A Schur complement for Rydberg atoms with blockade on the Petersen graph

The bonds ⟨ij⟩ are 1–2, 1–5, 1–6, 2–3, 2–7, 3–4, 3–8, 4–5, 4–9, 5–10, 6–8, 6–9, 7–9, 7–10, 8–10. Each atom is 0 or 1 (excited, at energy δ), and bonded atoms are never both excited. Each allowed flip has amplitude −g. Enclose the lowest eigenvalue E₀ for
  (a) g = 3; δ = 1
  (b) g = 1; δ = −3
  (c) g = 1; δ = 4

Bounds, including intermediate ones, are rounded outwards (lower ones down, upper ones up). Percentages come from the rounded numbers as printed.

(a) No off-diagonal element is positive, so by Perron–Frobenius some ground state is nonnegative and has every symmetry. Up to the site permutations (1 2 3 4 9 6)(5 7 8), (1 3)(4 6)(5 8) and (1 10)(2 8)(6 7), the amplitudes (with their weights) are ψ₁ on 0000000000 (1), ψ₂ on 1000000000 (10), ψ₃ on 1010000000 (30), ψ₄ on 1010001000 (10), ψ₅ on 1010000010 (20), ψ₆ on 1010000011 (5). The weight w counts the configurations that share an amplitude. H is symmetric for the squared norm Σ wψ², and ⟨H⟩ = Σ wψ(Hψ)/Σ wψ². On the amplitudes, H acts as
  (Hψ)₁ = −30ψ₂
  (Hψ)₂ = −3ψ₁ + ψ₂ − 18ψ₃
  (Hψ)₃ = −6ψ₂ + 2ψ₃ − 3ψ₄ − 6ψ₅
  (Hψ)₄ = −9ψ₃ + 3ψ₄
  (Hψ)₅ = −9ψ₃ + 3ψ₅ − 3ψ₆
  (Hψ)₆ = −12ψ₅ + 4ψ₆

Single out ψ₁, which has the lowest diagonal entry. Call its index a, and write Hₐₖ for the coefficient of ψₖ in (Hψ)ₐ. The block Q of the other amplitudes has no positive off-diagonal element. So for any positive vector u, it exceeds the diagonal matrix of the ratios dₖ = (Qu)ₖ/uₖ by a sum of squares. Eliminating those amplitudes then proves H ≥ E, if E is below every dₖ and Σₖ HₐₖHₖₐ/(dₖ − E) ≤ Hₐₐ − E. With u = (5, 3, 2, 2, 2) the ratios are −49/5, −14, −21/2, −27/2, −8, and E = −15.65 passes:
  90/(−49/5 + 15.65) ≤ 15.3847 ≤ 15.65.

For an upper bound, ψ = (20, 10, 5, 3, 3, 2) has Hψ = (−300, −140, −77, −36, −42, −28) and ⟨H⟩ = (−6000 − 14000 − 11550 − 1080 − 2520 − 280)/(400 + 1000 + 750 + 90 + 180 + 20) = −3543/244 ≤ −14.5204. Second-order perturbation theory, Hₐₐ − Σₖ HₐₖHₖₐ/(Hₖₖ − Hₐₐ), gives −90, provably too low.

Hence −15.65 ≤ E₀ ≤ −14.5204, a gap of 7.8% of the trial energy's depth below the best unsymmetrized configuration (at 0). Numerically (uncertified) E₀ ≈ −14.5438, so the lower bound has 98% of the slack.

(b) Now
  (Hψ)₁ = −10ψ₂
  (Hψ)₂ = −ψ₁ − 3ψ₂ − 6ψ₃
  (Hψ)₃ = −2ψ₂ − 6ψ₃ − ψ₄ − 2ψ₅
  (Hψ)₄ = −3ψ₃ − 9ψ₄
  (Hψ)₅ = −3ψ₃ − 9ψ₅ − ψ₆
  (Hψ)₆ = −4ψ₅ − 12ψ₆

Single out ψ₆. With u = (1, …, 1) the ratios are −10, −10, −11, −12, −12, and E = −14.08 passes:
  4/(−12 + 14.08) ≤ 1.9231 ≤ −12 + 14.08 = 2.08.

With u = (1, 1, 1, 1, 2) the ratios are −10, −10, −13, −12, −21/2, and E = −13.39 passes:
  4/(−21/2 + 13.39) ≤ 1.3841 ≤ −12 + 13.39 = 1.39.

For an upper bound, ψ = (1, 2, 3, 2, 8, 25) has Hψ = (−20, −25, −40, −27, −106, −332) and ⟨H⟩ = (−20 − 500 − 3600 − 540 − 16960 − 41500)/(1 + 40 + 270 + 40 + 1280 + 3125) ≤ −13.2716. Second-order perturbation theory gives −12 − 4/3 ≈ −13.333, within the bounds.

Hence −13.39 ≤ E₀ ≤ −13.2716, a gap of 9.3% of the trial energy's depth below the best unsymmetrized configuration (at −12). Numerically E₀ ≈ −13.2727, so the lower bound has over 99% of the slack.

(c) Now
  (Hψ)₁ = −10ψ₂
  (Hψ)₂ = −ψ₁ + 4ψ₂ − 6ψ₃
  (Hψ)₃ = −2ψ₂ + 8ψ₃ − ψ₄ − 2ψ₅
  (Hψ)₄ = −3ψ₃ + 12ψ₄
  (Hψ)₅ = −3ψ₃ + 12ψ₅ − ψ₆
  (Hψ)₆ = −4ψ₅ + 16ψ₆

Single out ψ₁. With u = (1, …, 1) the ratios are −2, 3, 9, 8, 12, and E = −4.38 passes:
  10/(−2 + 4.38) ≤ 4.2017 ≤ 4.38.

With u = (3, 1, 1, 1, 1) the ratios are 2, −1, 9, 8, 12, and E = −2.32 passes:
  10/(2 + 2.32) ≤ 2.3149 ≤ 2.32.

For an upper bound, ψ = (24, 5, 1, 0, 0, 0) has Hψ = (−50, −10, −2, −3, −3, 0) and ⟨H⟩ = (−1200 − 500 − 60)/(576 + 250 + 30) = −220/107 ≤ −2.0560. Second-order perturbation theory gives −5/2 = −2.5, provably too low.

Hence −2.32 ≤ E₀ ≤ −2.0560, a gap of 13% of the trial energy's depth below the best unsymmetrized configuration (at 0). Numerically E₀ ≈ −2.0799, so the lower bound has 91% of the slack.